An electron around a charged core in a ring with a magnetic field and Robin walls: local-energy bounds

In effective atomic units, H = ½(−i∇ + A)² − 1/r acts in the 2D continuum region 0.5 < r < 2, with ∂ψ/∂r = −½ψ at r = 0.5 and ∂ψ/∂r = 0 at r = 2. The vector potential A_φ = r describes a uniform field B = 2. States go as e^(imφ). Bound E, the lowest level with m = 0, from both sides. Levels are counted within that sector.

Bounds, including intermediate ones, are rounded outwards (lower ones down, upper ones up). Gaps and shortfalls come from the printed numbers.

Here ½(m/r + A_φ)² = ½r². Since −1/r + ½r² ≥ −1.875, and the lowest level without it is at least −0.08278, E ≥ −1.958.

Put r = 0.5 + 1.5x and write the radial function as f(x). On 0 < x < 1,
  Hf = [−(16 + 48x)f″ − 48f′ − (135 − 81x − 243x² − 243x³)f]/(72 + 216x).
The boundary conditions are f′(0) = −(3/4)f(0) and f′(1) = 0. If f > 0 inside, E lies between the extremes of the local energy e = Hf/f (Barta).

For f = a₀ + a₁x + a₂x² that means 3a₀ + 4a₁ = 0 and a₁ + 2a₂ = 0, so f = 8 − 6x + 3x². Then e = (−296 + 294x + 351x² + 243x³ − 243x⁴ + 243x⁵)/(192 + 432x − 360x² + 216x³), which is least at x = 0 and greatest at x = 1, so −37/24 ≤ E ≤ 37/30.

Degree 4 allows:
  f = 4 − 3x − 6x² + 9x³ − 3x⁴,
  f′ = −3 − 12x + 27x² − 12x³,
  f″ = −12 + 54x − 36x²,
  e = (−68 + 339x − 591x² + 282x³ − 351x⁴ + 162x⁵ + 486x⁶ − 243x⁷)/(96 + 216x − 360x² − 216x³ + 576x⁴ − 216x⁵).
Expand both polynomials in x^j(1 − x)^(7 − j):
j | numerator | denominator | ratio
0 | −68 | 96 | −0.71
1 | −137 | 888 | −0.15
2 | 15 | 2952 | 0.01
3 | 32 | 4584 | 0.01
4 | −733 | 3792 | −0.19
5 | −1452 | 1872 | −0.78
6 | −512 | 600 | −0.85
7 | 16 | 96 | 0.17
The denominators are positive, so f has no other zero and e is a weighted mean of the ratios. Rows 6 and 7, rounded outwards, prove −0.86 ≤ E ≤ 0.17.

Degree 8 does better:
  f = 4 − 3x − 10x² + 28x³ − 41x⁴ + 43x⁵ − 30x⁶ + 12x⁷ − 2x⁸,
  f′ = −3 − 20x + 84x² − 164x³ + 215x⁴ − 180x⁵ + 84x⁶ − 16x⁷,
  f″ = −20 + 168x − 492x² + 860x³ − 900x⁴ + 504x⁵ − 112x⁶,
  e = (−76 − 39x − 2145x² + 13381x³ − 32556x⁴ + 39024x⁵ − 22058x⁶ + 2580x⁷ + 4401x⁸ − 4536x⁹ + 2430x¹⁰ − 486x¹¹)/(288 + 648x − 1368x² − 144x³ + 3096x⁴ − 5760x⁵ + 7128x⁶ − 5616x⁷ + 2448x⁸ − 432x⁹).
Expand both polynomials in x^j(1 − x)^(11 − j):
j | numerator | denominator | ratio
0 | −76 | 288 | −0.264
1 | −875 | 3816 | −0.229
2 | −6715 | 20952 | −0.320
3 | −20219 | 64224 | −0.315
4 | −32488 | 125496 | −0.259
5 | −37682 | 166104 | −0.227
6 | −37464 | 153504 | −0.244
7 | −28680 | 100656 | −0.285
8 | −12903 | 46728 | −0.276
9 | −3236 | 14832 | −0.218
10 | −640 | 2952 | −0.217
11 | −80 | 288 | −0.278
Rows 2 and 10, rounded outwards, prove −0.321 ≤ E ≤ −0.216. Subdivision sharpens that to −0.285 ≤ E ≤ −0.241, with e least near x = 0.23.

The next level in the sector is Δ ≈ 2.53 higher. Polynomials fitted to flatten e about a numerical solution's energy, checked exactly, give:
degree | lower | upper | gap/Δ | seconds
4 | −0.75 | −0.04 | 0.28 | 0.007
6 | −0.313 | −0.232 | 0.032 | 0.01
8 | −0.273 | −0.261 | 0.0047 | 0.01
10 | −0.2675 | −0.2659 | 6.3e-4 | 0.02
13 | −0.266752 | −0.266682 | 2.8e-5 | 0.02
16 | −0.2667181 | −0.2667150 | 1.2e-6 | 0.04
20 | −0.266716530 | −0.266716483 | 1.9e-8 | 0.05

At E ≈ −0.2667 the eigenfunction's series begins 1 − 0.75x − 2.49x² + 7.34x³ − 14.3x⁴ + 30.7x⁵, and f/4 begins 1 − 0.75x − 2.5x² + 7x³ − 10.3x⁴ + 10.8x⁵. The printed f of degree 8 has ⟨r⟩ ≈ 1.039, against 1.037 for the eigenfunction (both uncertified). Its bounds are 0.017 Δ apart, while its mean energy is only 1.1e-5 Δ above E (from unrounded values). The comparison bound falls short of the best upper bound by 0.67 Δ (potential's minimum).

Local-energy bounds on the lowest level at five values of m:
m | lower | upper
1 | 1.3604 | 1.3605
0 | −0.2668 | −0.2667
−1 | −0.6396 | −0.6395
−2 | −0.3566 | −0.3565
−3 | −0.0564 | −0.0563
So E lies above the lowest levels of m = −1 and −2, and below every level of m = 1 and −3.